Weighted clusters for the transverse-field Ising ferromagnet on the honeycomb lattice, h = 2

Spins 1/2 with Pauli matrices X, Y, Z sit on the infinite honeycomb lattice. Its 2D cell has two sites (A1, A2), and A2(−1,0) is A2 shifted by (−1,0) cells. Each cell's three bonds are equivalent, with J = −1: A1–A2, A1–A2(−1,0), A1–A2(0,−1).
H = Σ J ZᵢZⱼ − h Σ Xᵢ counts each bond once, with h = 2. Bound the ground-state energy per site, e.

Bounds are rounded outwards (lower ones down, upper ones up). Unless stated otherwise, gaps and percentages come from the printed numbers.

Let z be the mean of ⟨ZZ⟩ over the bonds and x that of ⟨X⟩ over the sites. Then e = −1.5 z − 2x. A site's X term anticommutes with its half of its bonds, of norm 1.5. Their squares add, so e ≥ −√(2² + 1.5²) ≥ −2.5000.

Any state bounds e from above. These repeat a unit along the given cell vectors, perhaps with commuting or disjoint gates on top, so that interval arithmetic can evaluate them on the infinite lattice.
optimized unit | repeated by | e ≤
two unentangled spins | (1,0) (0,1) | −2.1666
two spins with 3 commuting gates exp(−iθSᶻSᶻ), one a bond, in local axes | (1,0) (0,1) | −2.2052
one 16-site cluster | (3,−2) (1,2) | −2.1987
one 16-site cluster joined by four 4-site gates | (3,−2) (1,2) | −2.2116

For Anderson's cluster bound, spread one cell's total couplings, −3 for z and −4 for x, over the matching terms in a cluster, to make an operator W. Averaged over its symmetry copies, ⟨W⟩ = 2e in the ground state, so e ≥ λ/2 for its lowest eigenvalue λ. The weights can be tuned, and other terms added with weights that cancel over equivalent places, since neither changes that average. These are six of 29 clusters tried with tuned weights, each the best trade-off of bound and simplicity in its size range, except III, picked as a weaker contrast:
I, A1 with its three neighbours: A1, A2, A2(−1,0), A2(0,−1)
II, a bond with its four neighbours: A1, A2, A1(1,0), A1(0,1), A2(−1,0), A2(0,−1)
III, a hexagon: A1, A2, A1(1,0), A2(1,−1), A1(1,−1), A2(0,−1)
IV, A1 with its three neighbours and five further sites: A1, A2, A2(−1,0), A2(0,−1), A1(−1,0), A1(0,−1), A2(−1,−1), A1(1,−1), A1(−1,1)
V, A1 with its three neighbours and six further sites: A1, A2, A2(−1,0), A2(0,−1), A1(1,0), A1(−1,0), A1(0,1), A1(0,−1), A1(1,−1), A1(−1,1)
VI, a hexagon with its six neighbours: A1, A2, A1(1,0), A2(1,−1), A1(1,−1), A2(0,−1), A1(0,1), A1(0,−1), A2(1,0), A2(−1,0), A1(2,−1), A2(1,−2)

The table has certified lower bounds on e, with the number of free weights in brackets. The gap is from a row's best bound to the best trial state's energy, relative to that energy's magnitude, 2.2116.
cluster | sites | bonds | equal weights | tuned weights | added pair terms | added three-site terms | gap | seconds
I | 4 | 3 | −2.3874 | −2.3074 (1) | none free | none free | 4.3% | <0.1
II | 6 | 5 | −2.3594 | −2.2703 (2) | −2.2640 (7) | −2.2640 (16) | 2.4% | 0.2
III | 6 | 6 | −2.3033 | none free | none free | none free | 4.1% | <0.1
IV | 9 | 9 | −2.3114 | −2.2510 (9) | −2.2384 (50) | not run | 1.2% | 1
V | 10 | 9 | −2.3396 | −2.2453 (3) | −2.2371 (14) | −2.2369 (68) | 1.1% | 5
VI | 12 | 12 | −2.3180 | −2.2379 (2) | −2.2314 (10) | not run | 0.90% | 3
On VI, tuned weights close 75% of the gap from −2.3180 and added pair terms 6.1%.

Number the sites of VI from 1 to 12. Each row's terms share its weight evenly.
for | terms | equal weight | mean in a ground state of that W | tuned weight
z | 1–2, 1–6, 2–3, 3–4, 4–5, 5–6 | −1.5 | 0.550 | −2.1
z | 1–10, 2–7, 3–9, 4–11, 5–12, 6–8 | −1.5 | 0.435 | −0.9
x | 1, 2, 3, 4, 5, 6 | −2 | 0.690 | −3.6
x | 7, 8, 9, 10, 11, 12 | −2 | 0.890 | −0.4
Equal weights let x be 0.690 on site 1 but 0.890 on the equivalent site 7. Tuning gives these two terms the weights −0.60 and −0.067, and both means become 0.803 in a mixture of the tuned W's lowest states. With these rounded weights, interval Cholesky factorization proves W ≥ −4.4759, so e ≥ −2.2380. The table's −2.2379 comes from a separate certificate, with the weights tuned to seven decimals.

That optimum still tells apart operators that the lattice makes equivalent. Added terms equalize the sets (a) and (b) in turn, each the best of up to four tried, using two of the eight further free weights.
set | added terms | mean just before its turn | weight
(a) | Z₁Z₄, Z₃Z₆, Z₂Z₅ | 0.283 | −0.2
(a) | Z₇Z₉, Z₇Z₁₀, Z₈Z₁₀, Z₈Z₁₂, Z₉Z₁₁, Z₁₁Z₁₂ | 0.397 | 0.2
(b) | Y₁Y₄, Y₃Y₆, Y₂Y₅ | −0.031 | −0.1
(b) | Y₇Y₉, Y₇Y₁₀, Y₈Y₁₀, Y₈Y₁₂, Y₉Y₁₁, Y₁₁Y₁₂ | 0.005 | 0.1
The four earlier weights are now −2, −1, −3.8, −0.2. With this rounding, W ≥ −4.4653, so e ≥ −2.2327, a gain of 0.0053. With unrounded weights, the two steps bring 87% and 13% of the gain. The table's −2.2314 comes from a separate certificate, with all ten free weights tuned to seven decimals.

The best lower bound is the table's entry for VI with added pair terms, whose certificate isn't printed. So −2.2314 ≤ e ≤ −2.2116, which is 0.0450 to 0.0648 below the unentangled state's −2.1666. Quantum Monte Carlo on 968 sites at temperature 1/10 gives an uncertified −2.2144 ± 0.0005, 86% of the way from the lower bound to the upper.
uncertified mean | optimum of cluster VI | best trial state | difference × coefficient in e
z | 0.4197 | 0.4522 | −0.0488
x | 0.8010 | 0.7667 | 0.0686
The last column adds up to 0.0198, which is cluster VI's gap.

Retuning cluster V, without added terms, at other values of h gives these bounds, beside its uncertified means:
h | e ≥ | z | x
0.5 | −1.5419 | 0.97 | 0.17
1 | −1.6701 | 0.88 | 0.35
1.5 | −1.8968 | 0.69 | 0.57
2.5 | −2.6772 | 0.28 | 0.91
3 | −3.1407 | 0.21 | 0.94
4 | −4.1011 | 0.14 | 0.97
Used as a trial state at another h, the original ground state has energy e + (−x)(h − 2), which can't be below that row's bound. Since e ≤ −2.2116, h = 3 gives x ≤ (−3.1407 + 2.2116)/(−1) ≤ 0.930 and h = 1.5 gives x ≥ (−1.8968 + 2.2116)/0.5 ≥ 0.629.